Levels of the one-dimensional well (1 + tanh(x)) sech⁴(x), from integrals of the potential

On the whole line, H = −d²/dx² − g v(x), with v = (1 + tanh(x)) sech⁴(x). Write its levels as −κ², with κ₁ > κ₂ > …. Bound κ₁ for g = 0.6, 2, 5, 10, 15 and 50, using only integrals of v and its derivatives. Relative errors are in brackets.

Bounds are rounded outwards (lower ones down, upper ones up). Percentages come from the printed numbers.

The Faddeev–Zakharov trace identities say that Σκ = I₁ + m₀, Σκ³ = I₃ − 3m₂, Σκ⁵ = I₅ + 5m₄ and Σκ⁷ = I₇ − 7m₆. The I are the Korteweg–de Vries integrals below, and mₙ = −∫₀^∞ kⁿ ln|t(k)| dk/π, where t is the transmission amplitude. Since |t| ≤ 1, the mₙ are moments of a positive measure, and dropping them gives bounds that alternate in direction.

Here v′ = (1 − 4 tanh(x) − 5 tanh²(x)) sech⁴(x) and v″ = 2(−2 − 7 tanh(x) + 10 tanh²(x) + 15 tanh³(x)) sech⁴(x). Over the whole line, and enclosed in interval arithmetic,
∫v = 4/3 ≈ 1.333333
∫v² = 64/63 ≈ 1.015873
∫v³ = 8192/9009 ≈ 0.9093129
∫v⁴ = 32768/37791 ≈ 0.8670848
∫v′² = 512/231 ≈ 2.216450
∫vv′² = 4096/3003 ≈ 1.3639694
∫v″² = 47104/3003 ≈ 15.685648

I₁ = (1/4)∫gv ≈ 0.3333333g
I₃ = (3/16)∫g²v² ≈ 0.1904762g²
I₅ = (5/32)∫(g³v³ − g²v′²/2) ≈ 0.1420801g³ − 0.1731602g²
I₇ = (35/256)∫(g⁴v⁴ − 2g³vv′² + g²v″²/5) ≈ 0.1185467g⁴ − 0.3729604g³ + 0.4289044g²

For g ≤ 5 there is exactly one level: I₁ > 0 requires one, a wall at x = 0.25 removes at most one, and a validated node count finds none on either side of it. So κ₁ lies above I₁ and I₅^(1/5) (if I₅ > 0), and below I₃^(1/3) and I₇^(1/7). Cauchy–Schwarz does better: m₂² ≤ m₀m₄ raises the lower bound, and m₄² ≤ m₂m₆ lowers the upper one. Errors are measured from the middle of the node count's interval.
- g = 0.6: the four integrals are about 0.200000, 0.0685714, −0.0316484 and 0.0892098. So κ₁ is above 0.200 (40%), and below 0.410 (22%) and 0.709 (111%). Cauchy–Schwarz leaves 0.248 (26%) to 0.378 (13%), and node counting gives 0.3354 < κ₁ < 0.3355.
- g = 2: the four integrals are about 0.666667, 0.761905, 0.444000 and 0.628682. So κ₁ is above 0.666 (25%) and 0.850 (3.7%), and below 0.914 (3.6%) and 0.936 (6.1%). Cauchy–Schwarz leaves 0.864 (2.1%) to 0.8897 (0.81%), and node counting gives 0.88253 < κ₁ < 0.88254.
- g = 5: the four integrals are about 1.66667, 4.76191, 13.4310 and 38.1942. So κ₁ is above 1.666 (0.94%) and 1.68120 (0.035%), and below 1.68240 (0.037%) and 1.68268 (0.053%). Cauchy–Schwarz leaves 1.68129 (0.029%) to 1.681864 (0.0047%), and node counting gives 1.681784 < κ₁ < 1.681785.

With any number of levels, κ₁³ ≤ I₃, κ₁⁷ ≤ I₇ and κ₁² ≥ I₅/I₃. If κ₁³ has to exceed I₃/2, then κ₁⁵ + (I₃ − κ₁³)^(5/3) ≥ I₅ is stronger.
- g = 10: the four integrals are about 3.33333, 19.0476, 124.764 and 855.397. So κ₁ is below 2.671 (1.8%) and 2.62351 (0.023%), and above 2.559 (2.4%) and 2.6210 (0.073%). As I₁ exceeds the best upper bound, there are at least two levels. Node counting gives 2.622903 < κ₁ < 2.622904, and numerically κ ≈ 2.623 and 0.9606, whose cubes make up 99% of I₃.
- g = 15: the four integrals are about 5.00000, 42.8571, 440.559 and 4839.19. So κ₁ is below 3.50 (4.3%) and 3.3605 (0.13%), and above 3.20 (4.7%) and 3.35587 (0.0059%). As I₁ exceeds the best upper bound, there are at least two levels. Node counting gives 3.356068 < κ₁ < 3.356069, and numerically κ ≈ 3.3561 and 1.7151, whose cubes make up 99.97% of I₃.
- g = 50: the four integrals are about 16.6667, 476.191, 17327.1 and 695369. So κ₁ is below 7.81 (17%) and 6.84 (2.2%), and above 6.03 (9.9%). As I₁ exceeds twice the best upper bound, there are at least three levels. Node counting gives 6.691 < κ₁ < 6.692, and numerically κ ≈ 6.6918, 5.0936, 3.4204 and 1.6267, whose cubes make up 99.99% of I₃.